Bounds on the lowest ²Σ⁺ and ⁴Σ⁺ levels of Be₂Li⁸⁺ (line, R = 0.5 bohr)

Three electrons move in the continuum around fixed nuclei: Be(1), Be(2) and Li lie on a line in that order, with spacing R, where R = 0.5. In atomic units Ĥ = h₁ + h₂ + h₃ + 1/r₁₂ + 1/r₁₃ + 1/r₂₃, with h = −∇²/2 − 4/r_Be(1) − 4/r_Be(2) − 3/r_Li. Energies omit the nuclear repulsion, 12/0.5 + 16/0.5 + 12/1 = 68. The point group is C∞v, of whose rotations about the z axis only multiples of 45° are used to sort the states. In each of the sectors ²Σ⁺ (totally symmetric) and ⁴Σ⁺, the levels are E₀ ≤ E₁ ≤ …, with each multiplet counted once. Enclose E₀.

Bounds are rounded outwards (lower ones and ρ down, upper ones up). Percentage gaps come from the printed numbers.

The simplest bound unites the centres. With the hydrogen-like g_A = −∇²/2 − 11/r_A, h = (4/11)g_Be(1) + (4/11)g_Be(2) + (3/11)g_Li, so dropping the repulsion and filling each g's shells gives at least −136.125 for doublets (1s² 2s) and −90.75 for quartets (1s 2s 2p). The states of h below −2.89 are counted by the eigenvalues above 1 of its Birman–Schwinger kernel. Expanding that in 1950 Sturmians, with a bound on the rest, shows that eigenvalue number 31 is at most 0.956, so there are only 30: 10×σ + 6×π + 3×δ + φ. Gaussian orbitals |i⟩ approximate those, and 5×σ + 3×π + δ more allow for correlation. Bounds on their residuals prove h ≥ Σ eᵢ|i⟩⟨i| − 2.89(1 − P), where P projects on all 43. These are the main ones used below, with their radius about the centre of charge, their mean inverse distance from each kind of centre (which shows where they sit) and their e:

orbital | √⟨r²⟩ | ⟨1/r_Be(1)⟩ | ⟨1/r_Be(2)⟩ | ⟨1/r_Li⟩ | e
1σ | 0.395 | 2.67 | 3.99 | 1.84 | −22.371
2σ | 0.583 | 3.08 | 2.21 | 2.29 | −16.207
3σ | 0.760 | 1.73 | 2.39 | 2.43 | −10.877
1π | 0.726 | 1.49 | 1.77 | 1.33 | −10.434
4σ | 1.0 | 1.38 | 1.25 | 1.22 | −7.885
5σ | 1.3 | 1.16 | 1.03 | 0.99 | −6.522
1δ | 1.2 | 0.93 | 1.01 | 0.89 | −5.811
6σ | 1.6 | 0.78 | 1.02 | 0.94 | −5.122
1φ | 1.9 | 0.61 | 0.63 | 0.60 | −3.559

Without repulsion a configuration has its bare energy, the sum of its e. Bazley's projection restores part of the repulsion: by Cauchy–Schwarz, 1/r₁₂ is at least the operator that is (Q r₁₂ Q)⁻¹ on a set Q of orbital pairs and 0 elsewhere. One use of it is to split Ĥ into pairs, as half the sum of hᵢ + hⱼ + 2/rᵢⱼ. Each term is then above −35.667 (³Σ⁺) as a triplet and −40.101 (¹Σ⁺) as a singlet. That gives (3/4)(−35.667 − 40.101) ≥ −56.826 for doublets, which have on average 3/2 pairs of each kind, and (3/2)(−35.667) ≥ −53.501 for quartets, whose three pairs are all triplets. With the three projected repulsions kept together, a state with an electron outside P is only known to lie above the other two electrons' bound plus that electron's −2.89. That is a ceiling on the bounds, at −42.352 − 2.89 = −45.242 for doublets and −37.101 − 2.89 = −39.991 for quartets. With all pairs in Q, the sectors with the lowest bounds are:

sector | lowest configuration | bare | configurations | E₀ ≥
²Σ⁺ | (1σ)² 2σ | −22.371 − 22.371 − 16.207 = −60.949 | 2990 | −55.245
²Π | (1σ)² 1π | −22.371 − 22.371 − 10.434 = −55.176 | 4382 | −49.952
²Δ | (1σ)² 1δ | −22.371 − 22.371 − 5.811 = −50.553 | 3284 | −46.385
²Φ | (1σ)² 1φ | −22.371 − 22.371 − 3.559 = −48.301 | 2238 | ceiling
⁴Σ⁺ | 1σ 2σ 3σ | −22.371 − 16.207 − 10.877 = −49.455 | 1265 | −45.424
⁴Π | 1σ 2σ 1π | −22.371 − 16.207 − 10.434 = −49.012 | 2070 | −44.901
⁴Δ | 1σ 2σ 1δ | −22.371 − 16.207 − 5.811 = −44.389 | 1523 | −41.182
⁴Σ⁻ | 1σ (1π)² | −22.371 − 10.434 − 10.434 = −43.239 | 1020 | ceiling
⁴Φ | 1σ 2σ 1φ | −22.371 − 16.207 − 3.559 = −42.137 | 1030 | ceiling

The next bare energies in ²Σ⁺ are (1σ)² 3σ at −55.619, 1σ (2σ)² at −54.785 and (1σ)² 4σ at −52.627. The next bare energies in ⁴Σ⁺ are 1σ 2σ 4σ at −46.463, 1σ 2σ 5σ at −45.100 and 1σ 2σ 6σ at −43.700. With Q limited to pairs of the lowest orbitals (29 s in all), the ceiling and the first two levels' bounds are:

orbitals | ²Σ⁺ ceiling | E₀ ≥ | E₁ ≥ | ⁴Σ⁺ ceiling | E₀ ≥ | E₁ ≥
2 | −45.569 | −55.943 | −53.557 | −40.151 | −48.139 | −45.147
3 | −45.480 | −55.755 | −50.919 | −40.084 | −45.802 | −45.080
5 | −45.462 | −55.737 | −50.902 | −40.084 | −45.802 | −45.080
8 | −45.448 | −55.697 | −50.881 | −40.080 | −45.791 | −43.713
13 | −45.433 | −55.634 | −50.838 | −40.062 | −45.725 | −43.129
18 | −45.414 | −55.603 | −50.763 | −40.056 | −45.677 | −43.073
30 | −45.401 | −55.571 | −50.729 | −40.048 | −45.649 | −43.060
36 | −45.370 | −55.466 | −50.634 | −40.026 | −45.553 | −42.967
43 | −45.242 | −55.245 | −50.381 | −39.991 | −45.424 | −42.907

For a normalized ψ of K symmetrized correlated Gaussians, λ = ⟨Ĥ⟩ is an upper bound and r = (Ĥ − λ)ψ is the residual. If λ < ρ ≤ E₁, then (Ĥ − E₀)(Ĥ − ρ) ≥ 0, which gives Temple's E₀ ≥ λ − ‖r‖²/(ρ − λ). Even with half its kinetic energy, h is certified to stay above −32. So with T the electrons' kinetic energy and any s > 0, Ĥ + c ≥ (T + s)/2 for c = 96 + s/2. Dividing the product by Ĥ + c discounts the residual's short wavelengths, and gives the weighted bound E₀ ≥ λ − μ(ρ + c)/(ρ − λ) for a certified μ ≥ 2⟨r|(T + s)⁻¹|r⟩. Both norms are rounded up far enough to cover the rounding of λ.

²Σ⁺ has ρ = −50.39, s = 20 and c = 106:

K | λ | ‖r‖² | μ | Temple's bound | weighted bound | seconds
4 | −53.380 | 260 | 2.12 | −140.4 | −92.810 | 0.1
8 | −54.155 | 215 | 1.25 | −111.3 | −72.618 | 0.3
16 | −54.646 | 165 | 0.579 | −93.5 | −62.212 | 0.8
32 | −54.854 | 117 | 0.234 | −81.1 | −57.770 | 2.3
64 | −54.944 | 70.7 | 0.0728 | −70.5 | −55.833 | 7.3
128 | −54.970 | 32.2 | 0.0178 | −62.01 | −55.187 | 26
256 | −54.9765 | 16.6 | 0.00364 | −58.60 | −55.0207 | 99

In the last row ρ − λ = 4.5865, so the weighted bound subtracts 0.00364·55.61/4.5865 ≤ 0.0442.

⁴Σ⁺ has ρ = −42.91, s = 20 and c = 106:

K | λ | ‖r‖² | μ | Temple's bound | weighted bound | seconds
4 | −44.111 | 240 | 1.50 | −244.0 | −122.908 | 0.1
8 | −44.687 | 184 | 0.895 | −148.3 | −76.463 | 0.3
16 | −45.088 | 147 | 0.420 | −112.6 | −57.255 | 0.8
32 | −45.262 | 93.0 | 0.146 | −84.9 | −49.179 | 2.4
64 | −45.319 | 50.4 | 0.0443 | −66.3 | −46.480 | 7.4
128 | −45.336 | 25.1 | 0.0101 | −55.7 | −45.599 | 27
256 | −45.3397 | 14.5 | 0.00237 | −51.31 | −45.4013 | 100

In the last row ρ − λ = 2.4297, so the weighted bound subtracts 0.00237·63.09/2.4297 ≤ 0.0616.

Here are the lower bounds together. In brackets is each one's gap to the best upper bound, relative to the ionization energy (the ion's ground energy, from a separate trial function, less this level's upper bound: −42.187 + 54.976 = 12.789 for ²Σ⁺) and the mean electron repulsion (3.979 for ⁴Σ⁺).

method | ²Σ⁺ | ⁴Σ⁺
united centres | −136.125 (635%) | −90.75 (1141%)
bare | −60.949 (47%) | −49.455 (103%)
pairs | −56.826 (14%) | −53.501 (205%)
Bazley, 43 orbitals | −55.245 (2.1%) | −45.424 (2.1%)
Temple | −58.60 (28%) | −51.31 (150%)
weighted | −55.0207 (0.35%) | −45.4013 (1.5%)
E₀ ∈ | [−55.0207, −54.9765] | [−45.4013, −45.3397]

⁴Σ⁺ − ²Σ⁺ is in [9.5752, 9.6810], and the first row whose bound on ⁴Σ⁺ proves that order is "bare". Adding 68 for the centres puts ²Σ⁺ above 12.979, at least 34.576 above separated ground-state Be²⁺ + Be³⁺ + Li³⁺ (at most −(4 − 5/16)² − 8 ≤ −21.597, by a screened 1s² trial function). Adding 68 for the centres puts ⁴Σ⁺ above 22.598, at least 43.098 above separated ground-state Be³⁺ + Be³⁺ + Li²⁺ (−8 − 8 − 9/2 = −20.5). The lowest doublet is ²Σ⁺, as the same methods give ²Π ≥ −49.952, ²Δ ≥ −46.385 and at least −45.242 in every other sector. The lowest quartet is ⁴Σ⁺, as the same methods give ⁴Π ≥ −44.901, ⁴Δ ≥ −41.182 and at least −39.991 in every other sector. The last trial functions have these means, which are not bounds (Σ runs over the electrons or their pairs, and equivalent centres are averaged):

state | kinetic energy | r₁₂ | Σ1/rᵢⱼ | Σ1/r_Be(1) | Σ1/r_Be(2) | Σ1/r_Li
²Σ⁺ | 28.369 | 0.683 | 5.689 | 8.127 | 9.571 | 6.081
⁴Σ⁺ | 31.898 | 0.917 | 3.979 | 7.260 | 8.294 | 6.334